The order of the levels of a sum of inverse powers

In the continuum in three dimensions, H = −∇² + V(r) (ħ = 1, mass ½), with V(r) = −6/r + 2/r³. A level's label starts with its number of radial nodes plus one. In what order do the lowest levels come, and how short a proof does each step have?

Bounds are rounded outwards (lower ones down, upper ones up), and each staircase's heights away from the curve that it bounds, sometimes with an extra margin. Gaps between levels come from the printed numbers.

At a fixed energy ε, w = √r times the radial function obeys w″ = Qw in the variable ln r, with Q = (ℓ + ½)² + r²(V − ε). By Sturm's theorem its zeros count the sector's levels below ε, and raising Q can only remove zeros. So a staircase above Q can prove that one level is below ε, and a staircase below Q that the next is above. The table lists consecutive levels from a validated integration, with the running number of states, not counting spin. It then gives the gap to the next level, between the middles of their intervals and relative to the lower one's binding energy, a separating ε, and the fewest steps found for the two staircases, with at most 60 each and round radii.

level | E between | states | gap | ε | steps
1s | −2.182 and −2.181 | 1 | 30% | −1.9 | 12 + 3
1p | −1.525 and −1.524 | 4 | 35% | −1.3 | 9 + 6
2s | −0.9952 and −0.9951 | 5 | 9.5% | −0.93 | 29 + 21
1d | −0.9003 and −0.9002 | 10 | 15% | −0.83 | 13 + 19
2p | −0.7693 and −0.7692 | 13 | 27% | −0.67 | 14 + 11
3s | −0.5632 and −0.5631 | 14 | 3.4% | – | none found
1f | −0.5441 and −0.5440 | 21 | 4.4% | −0.537 | 54 + 43
2d | −0.5201 and −0.5200 | 26 | 11% | −0.49 | 26 + 31
3p | −0.4614 and −0.4613 | 29 | – | – | –

Two of these pairs of staircases are written out below. On a step of height ±k², let a be k times its length in ln r. Then y = w′/w becomes k(y + k tanh a)/(k + y tanh a) for +k², and k(y − k tan a)/(k + y tan a) for −k². A finite first step starts w at y = k, and the last step adds a zero if it's entered with y < −k. A wall is an infinitely high step, which starts w at zero or ends the count. Each row gives the radius where a step ends, its height (proved in interval arithmetic), a, the new y and the zeros so far. The proof itself uses unrounded a and y.

For 1d < −0.83, Q = 2/r + 6.25 − 6r + 0.83r², and a staircase above Q must give at least one zero:
r | height | a | y | zeros
0.65 | wall | – | ∞ | 0
1.25 | 5.78 | 1.572 | 2.621 | 0
1.7 | 1.65 | 0.3950 | 1.757 | 0
2.1 | −0.37 | 0.1285 | 1.222 | 0
2.5 | −1.73 | 0.2293 | 0.7519 | 0
3 | −2.76 | 0.3029 | 0.2039 | 0
4.4 | −3.61 | 0.7277 | −1.359 | 0
5 | −2.59 | 0.2057 | −2.057 | 0
5.7 | −0.63 | 0.1040 | −2.933 | 0
6.6 | 3.11 | 0.2585 | −4.293 | 0
7.9 | 10.91 | 0.5939 | −8.234 | 0
11.5 | 47.2 | 2.580 | 7.804 | 1
∞ | wall | – | – | 1

For 2p > −0.83, Q = 2/r + 2.25 − 6r + 0.83r², and a staircase below Q must give at most one zero:
r | height | a | y | zeros
0.52 | 3.2 | – | 1.789 | 0
0.7 | 1.31 | 0.3402 | 1.431 | 0
0.85 | 0.1 | 0.06140 | 1.135 | 0
0.99 | −0.86 | 0.1414 | 0.8545 | 0
1.15 | −1.82 | 0.2021 | 0.5116 | 0
1.3 | −2.61 | 0.1981 | 0.1762 | 0
1.45 | −3.33 | 0.1993 | −0.1887 | 0
1.65 | −4.18 | 0.2642 | −0.7607 | 0
1.9 | −5.11 | 0.3189 | −1.695 | 0
2.25 | −6.16 | 0.4196 | −4.031 | 0
4.7 | −8.05 | 2.090 | 0.2676 | 1
5.3 | −7.19 | 0.3222 | −0.6071 | 1
5.8 | −5.86 | 0.2182 | −1.211 | 1
6.3 | −4.29 | 0.1713 | −1.746 | 1
6.9 | −2.3 | 0.1380 | −2.329 | 1
7.7 | 0.65 | 0.08844 | −3.030 | 1
8.8 | 5.52 | 0.3137 | −3.809 | 1
11.5 | 13.95 | 0.9995 | −4.321 | 1
∞ | 43.19 | – | k ≈ 6.572 | 1

For 2p < −0.67, Q = 2/r + 2.25 − 6r + 0.67r², and a staircase above Q must give at least two zeros:
r | height | a | y | zeros
0.39 | wall | – | ∞ | 0
0.74 | 5.2 | 1.461 | 2.540 | 0
0.99 | 0.9 | 0.2761 | 1.624 | 0
1.25 | −1 | 0.2332 | 1.001 | 0
1.5 | −2.6 | 0.2940 | 0.4315 | 0
1.8 | −3.9 | 0.3601 | −0.2883 | 0
2.15 | −5.2 | 0.4052 | −1.339 | 0
3.4 | −6.6 | 1.177 | 29.43 | 1
5.7 | −9.8 | 1.617 | −0.4817 | 1
6.7 | −7.5 | 0.4427 | −1.942 | 1
7.8 | −3.5 | 0.2844 | −3.573 | 1
9.4 | 5.3 | 0.4296 | −7.106 | 1
13 | 37.7 | 1.991 | 10.36 | 2
∞ | wall | – | – | 2

For 3s > −0.67, Q = 2/r + 0.25 − 6r + 0.67r², and a staircase below Q must give at most two zeros:
r | height | a | y | zeros
0.45 | 2.1 | – | 1.449 | 0
0.65 | −0.3 | 0.2014 | 0.8683 | 0
0.86 | −2.1 | 0.4057 | 0.1955 | 0
1.1 | −3.8 | 0.4798 | −0.7783 | 0
1.45 | −5.7 | 0.6595 | −3.519 | 0
3 | −11.1 | 2.422 | −0.3121 | 1
6.9 | −12.8 | 2.980 | 0.2677 | 2
8.2 | −9 | 0.5178 | −1.372 | 2
9.6 | −3.7 | 0.3032 | −2.540 | 2
12 | 4.6 | 0.4786 | −3.353 | 2
∞ | 24.8 | – | k ≈ 4.980 | 2